Particular solutions in a notched pentagon

The vertices are A(0, 0), B(1, 1), C(4, 0), D(5, 2) and E(0, 2), anticlockwise. Enclose the lowest eigenvalues of the continuum −∇² with hard walls.

Bounds are rounded outwards (lower ones down, upper ones up), and the relative error ε is rounded up.

In polar coordinates about a corner, with θ = 0 on the next side and continuous across the polygon, write [ν] = J_ν(2.17r) sin νθ. If ν is a multiple of 180°/angle, this vanishes on both adjacent sides. The sum u of the terms below solves −∇²u = 2.17²u exactly, and is fitted to be small on the walls. Every fit starts from an accurate finite-element estimate of the level.

corner | angle | terms | r, θ at (3.2, 1.2) | value there
A | 45° | 0.02[4] | 3.418, −24.4° | −0.001
B | 243.43° | 0.12[0.739] + 0.06[1.479] + 0.18[2.218] + 0.01[2.958] + 0.04[3.697] + 0.06[4.437] + 0.12[5.176] | 2.209, 23.6° | 0.072
C | 98.13° | 1.01[1.834] − 0.32[3.669] + 0.23[5.503] | 1.442, 60.3° | 0.500
D | 63.43° | 0.92[2.838] + 0.76[5.675] | 1.970, 24.0° | 0.419
E | 90° | −0.03[2] − 0.05[4] | 3.298, 76.0° | 0.009

side | u at its midpoint, corner by corner | proved bound on its size along the side
AB | 0.0078 + 0.0075 − 0.0177 = −0.0024 | 0.016
BC | −0.0056 − 0.0220 + 0.0205 = −0.0071 | 0.020
CD | 0.0034 + 0.0126 − 0.0116 = 0.0044 | 0.019
DE | −0.001 + 0.046 − 0.056 = −0.011 | 0.023
EA | 0.0641 − 0.0102 − 0.0500 = 0.0039 | 0.0098

On the disc of radius 0.8 about (3.2, 1.2), the angular mean of u is 0.999 J₀(2.17r), whose square integrates to 0.999²π×0.8²(J₀² + J₁²), with J₀ = 0.377 and J₁ = 0.580 at the rim. So ‖u‖ ≥ 0.979. Then ε = (wall maximum)√area/‖u‖ ≤ 0.023√7/0.979 ≤ 0.063, and Moler–Payne puts a level between 2.17²/(1 ± ε), in [4.42, 5.03]. It is λ₁, since finite elements prove λ₂ ≥ 7.51. Longer sums, with the wavenumber refitted, give:

terms | relative error ε | lower | upper | time
16 | 0.049 | 4.49 | 4.96 | 0.2 s
24 | 0.0057 | 4.689 | 4.744 | 0.3 s
32 | 0.00033 | 4.7145 | 4.7177 | 0.4 s
40 | 3.0×10⁻⁵ | 4.71599 | 4.71628 | 0.4 s
48 | 5.7×10⁻⁶ | 4.716105 | 4.716159 | 0.6 s

With one corner left out and all 32 terms placed at the others, ε is 0.060 without B (ν = 0.739), 0.0063 without C (ν = 1.834), 0.00049 without D (ν = 2.838), 0.00026 without E (ν = 2) and 0.00017 without A (ν = 4).

Higher levels are enclosed in the same way, and numbered by finite-element bounds on their neighbours.

level | the one before ≤ | the next ≥ | ε, 48 terms | enclosure
2 | 4.72 | 9.90 | 8.8×10⁻⁵ | 7.5951 to 7.5965
3 | 7.60 | 12.4 | 0.00029 | 10.0689 to 10.0749
4 | 10.1 | 14.2 | 0.00022 | 12.6354 to 12.6411